Six spin-polarized electrons on Haldane's sphere at 2l = 11 with softened Coulomb repulsion in graphene's n = 1 level

N = 6 spin-polarized electrons share the 12 orbitals of one Landau level on a sphere, a finite shell with l = 11/2. That is the value 2l = (5/2) N − 4 of Jain's ν = 2/5 state. With n_m the number of pairs of angular momentum 2l − m (m odd), and Haldane's pseudopotentials V_m as coefficients,
H = 0.3342 n₁ + 0.2821 n₃ + 0.2512 n₅ + 0.2332 n₇ + 0.2234 n₉ + 0.2195 n₁₁.
These are the rounded values for 1/√(r² + 4) (in units of e²/εℓ) in graphene's n = 1 level (equal parts of n = 0 and n = 1), with r the chord in magnetic lengths ℓ and radius √5. There is no neutralizing background. Bound the ground-state energy E.

Bounds are rounded outwards (lower ones down, upper ones up), and the certificate's constant down. Gaps come from the printed numbers, and the shares of the excess are rounded to sum to 100%.

The 6 numbers n_m ≥ 0 sum to 15. Spread evenly over the pair states they give 4.207909, the mean energy of all 924 states. The occupations 100001111100 of the L_z orbitals give E ≤ 4.108061. An unrestricted determinant (50 ms) gives E ≤ 4.098928. The best vector in 58 occupation states (8 ms) gives E ≤ 4.053832. Gaps to the best upper bound are given as shares of the 0.154077 gained below that mean.

Minimizing ⟨H⟩ over mean n_m, under conditions that every state obeys, bounds E from below. The rank-k density multipole has the square G_k = 6 + 2 Σ R_k(m) n_m ≥ 0, where the 6j symbol in R_k(m) = 12(−1)^m{11/2 11/2 11−m; 11/2 11/2 k} makes it a polynomial in x = (11 − m)(12 − m)/71.5 − 1: R₁ = x, R₂ = (429 x² + 6 x − 143)/280.
With G₁ alone, the minimum 4.002840 has n₃ = 7.6 and n₅ = 7.4, where R₁ ≈ 0.007, −0.413 and G₁ = 0. Dually, with rounded multipliers, every V_m ≥ 0.2815 + 0.0736 R₁, and Σ R_k n_m ≥ −3, so E ≥ 15·0.2815 − 3·0.0736 ≥ 4.001700.
With G₁ and G₂ alone, the minimum 4.038483 has n₃ = 143/12 and n₁₁ = 37/12, where R₂ ≈ −0.510, 1.000 and G₁ = G₂ = 0. Dually, again with rounded multipliers, every V_m ≥ 0.2880 + 0.0813 R₁ + 0.0128 R₂, so E ≥ 15·0.2880 − 3·0.0941 ≥ 4.037700.
With G₁, …, G₃ alone, the minimum 4.039460 has n₁ ≈ 0.317, n₃ ≈ 10.82, n₅ ≈ 1.05 and n₁₁ = 2.8125, where R₃ ≈ −0.429, −0.049, 0.455, −1.000 and G₁ = G₂ = G₃ = 0.
With G₁, …, G₈ alone, the minimum 4.041594 has n₁ ≈ 0.887, n₃ ≈ 9.04, n₅ ≈ 2.34, n₉ ≈ 1.92 and n₁₁ ≈ 0.817, where R₈ ≈ −0.016, −0.241, −0.275, −0.510, 1.000 and G₁ = G₂ = G₇ = G₈ = 0.
Each row gives the bound, and the multipole that its minimum violates most, both from unrounded n_m.
conditions | E ≥ | gap | worst multipole | time
G_k, k ≤ 1 | 4.002840 | 33% | G₂ = −5.6 | <1 ms
G_k, k ≤ 2 | 4.038483 | 10% | G₇ = −9.6 | <1 ms
G_k, k ≤ 3 | 4.039460 | 9.3% | G₇ = −7.7 | <1 ms
G_k, k ≤ 4 | 4.039460 | 9.3% | G₇ = −7.7 | <1 ms
G_k, k ≤ 5 | 4.039460 | 9.3% | G₇ = −7.7 | <1 ms
G_k, k ≤ 6 | 4.039460 | 9.3% | G₇ = −7.7 | <1 ms
G_k, k ≤ 8 | 4.041594 | 7.9% | all ≥ 0 | <1 ms
Onsager's choice, subtracting the potential's own multipole expansion, gives 4.038005 (gap 10%).

A rounded certificate for the full linear program subtracts
0.0422 G₁ + 0.0072 G₂ + 0.0007 G₇ + 0.0005 G₈
from H, leaving the constant −0.30360000 and pair energies ≥ 0.28964507. So E ≥ 15·0.28964507 − 0.30360000 ≥ 4.041076. The best trial state's excess of 0.012756 over that sits, by unrounded values, in G₂ (82%), G₈ (5%), G₇ (5%) and n₇ (4%), with the other 4% in smaller terms. The unrounded certificate, which isn't printed, proves the stronger 4.041594.

For cubic O, O†O + OO† has no three-body part, so it constrains the n_m too. Its positivity for O = a†a†a† (T1: 12 blocks up to 2×2, 10 ms) gives 4.053437 (gap 0.26%). Adding O = a†a†a (T2: 16 blocks up to 6×6, 60 ms) gives 4.053811 (gap 0.014%). In all, 4.053811 ≤ E ≤ 4.053832, with the lower bound from the run with T2, whose own certificate isn't printed.

The mean n_m at each optimum, and the structure factor from all the unrounded n_m (uncertified):
m | x | spread evenly | linear program | + T1, T2 | best trial
1 | 0.54 | 4.77 | 0.89 | 1.75 | 1.75
3 | 0.01 | 3.86 | 9.04 | 7.39 | 7.41
5 | −0.41 | 2.95 | 2.34 | 2.33 | 2.35
7 | −0.72 | 2.05 | 0 | 1.22 | 1.16
9 | −0.92 | 1.14 | 1.92 | 1.76 | 1.77
11 | −1.00 | 0.23 | 0.82 | 0.54 | 0.56
G_k/6 for k = 1, …, 11, linear program: 0, 0, 0.47, 2.43, 0.87, 0.42, 0, 0, 0.43, 1.06, 0.32.
+ T1, T2: 0.00, 0.24, 0.56, 1.79, 0.94, 0.41, 0.16, 0.22, 0.53, 0.78, 0.37.
Best trial: 0.00, 0.24, 0.55, 1.81, 0.92, 0.42, 0.15, 0.22, 0.52, 0.80, 0.36.

Adding ⟨H⟩ ≤ 4.053847 (just above the upper bound) and extremizing each quantity proves that every ground state has 1.73 ≤ ⟨n₁⟩ ≤ 1.77, 7.35 ≤ ⟨n₃⟩ ≤ 7.43, 10.55 ≤ ⟨G₄⟩ ≤ 10.98 and G₁ ≤ 0.0014. As L(L + 1) = 35.75 G₁, its angular momentum is L = 0, out of a possible 18.